Stability against breakup of a negative biexciton with hole mass 2 and electron mass 1 in a plane

Five point charges move in a continuous plane, with H = Σ pᵢ²/2mᵢ + Σᵢ<ⱼ qᵢqⱼ/rᵢⱼ and ħ = 1. Particles 1 to 5 have charges +1, +1, −1, −1, −1 and masses 2, 2, 1, 1, 1. E is the bottom of the spectrum, at zero total momentum. No exclusion principle is imposed, as if identical particles were bosons or all had different internal states. Labels such as 13 name groups of particles. Is there a bound state, and by how much?

All bounds are rounded outwards (lower ones down, upper ones up). Percentages come from the printed numbers and, except the first trial function's, are rounded down.

By the HVZ theorem the continuum starts at the lowest breakup into two fragments. A trial energy proves binding only against lower bounds on those. A fragment with no attraction counts as 0, and a pair with attraction −g/r and ν = 1/mᵢ + 1/mⱼ has −2g²/ν. Triples are bounded below by a verified local energy (Barta) or by their pairs, and quadruples by a splitting into triples. Upper bounds come from Gaussians or from their own breakups. Rounded outwards:
13, 14, 15, 23, 24, 25: g = 1, ν = 1.5, energy [−1.3334, −1.3333]
123, 124, 125: [−1.5287, −1.5181], at least 13% below its pair 13
134, 135, 145, 234, 235, 245: [−1.4961, −1.4861], at least 11% below its pair 13
1234, 1235, 1245: [−3.4667, −2.9428]
1345, 2345: [−2.0048, −1.4861]

The breakups, up to symmetry, are:
fragments | their charges | energy
1234 + 5 | 0, −1 | [−3.4667, −2.9428]
134 + 25 | −1, 0 | [−2.8295, −2.8194]
123 + 45 | +1, −2 | [−1.5287, −1.5181]
1345 + 2 | −2, +1 | [−2.0048, −1.4861]
345 + 12 | −3, +2 | 0
The lowest is 1234 + 5.

A first trial function is exp(−Σ aᵢⱼrᵢⱼ²), with a₁₃ = a₁₄ = a₁₅ = a₂₃ = a₂₄ = a₂₅ = 0.19 and the rest zero. Its kinetic energy is Σaν ≈ (6 × 0.19 × 1.5) ≈ 1.71. Each ⟨1/r⟩ is √(2π/Ω), where Ω is the pair's resistance in a network of conductances aᵢⱼ: Ω₁₂ = 3.509, Ω₁₃ = Ω₁₄ = Ω₁₅ = Ω₂₃ = Ω₂₄ = Ω₂₅ = 3.509, Ω₃₄ = Ω₃₅ = Ω₄₅ = 5.263. The potential energy is 1.338 − 6 × 1.338 + 3 × 1.093 ≈ −3.41. The total, about −1.70, is 51% short of −3.4667.

Sums of such Gaussians, symmetrized and with every aᵢⱼ locally optimized as a random search adds terms, under a growing cap on their widths, give in ball arithmetic the upper bounds U. Margins are relative, and rounded down.
Gaussians | U | margin below −3.4667 | below −2.9428 (no proof) | seconds
1 | −2.69 | −22.5% | −8.60% | 0.03
4 | −3.15 | −9.14% | 7.04% | 0.1
12 | −3.28 | −5.39% | 11.4% | 0.8
35 | −3.3053 | −4.66% | 12.3% | 2.8
100 | −3.3093 | −4.55% | 12.4% | 11
300 | −3.3097 | −4.53% | 12.4% | 64

The best U is 0.37 below the fragments' own upper bound, but two upper bounds prove nothing. Binding stays unproved until 1234 + 5 can be shown to lie above −3.3097. A separate splitting of H into triples gives E ≥ −5.013, so the binding energy is at most 2.08.

In the last trial state (⟨1/r⟩ is rounded so as to raise the energy, and ⟨r⟩ is uncertified):
pairs | qᵢqⱼ | ⟨1/r⟩ | ⟨r⟩ | ⟨r⟩ of the pair alone
12 | +1 | 1.2438 | 1.19 | –
13, 14, 15, 23, 24, 25 | −1 | 1.8012 | 1.17 | 0.750
34, 35, 45 | +1 | 0.98136 | 1.60 | –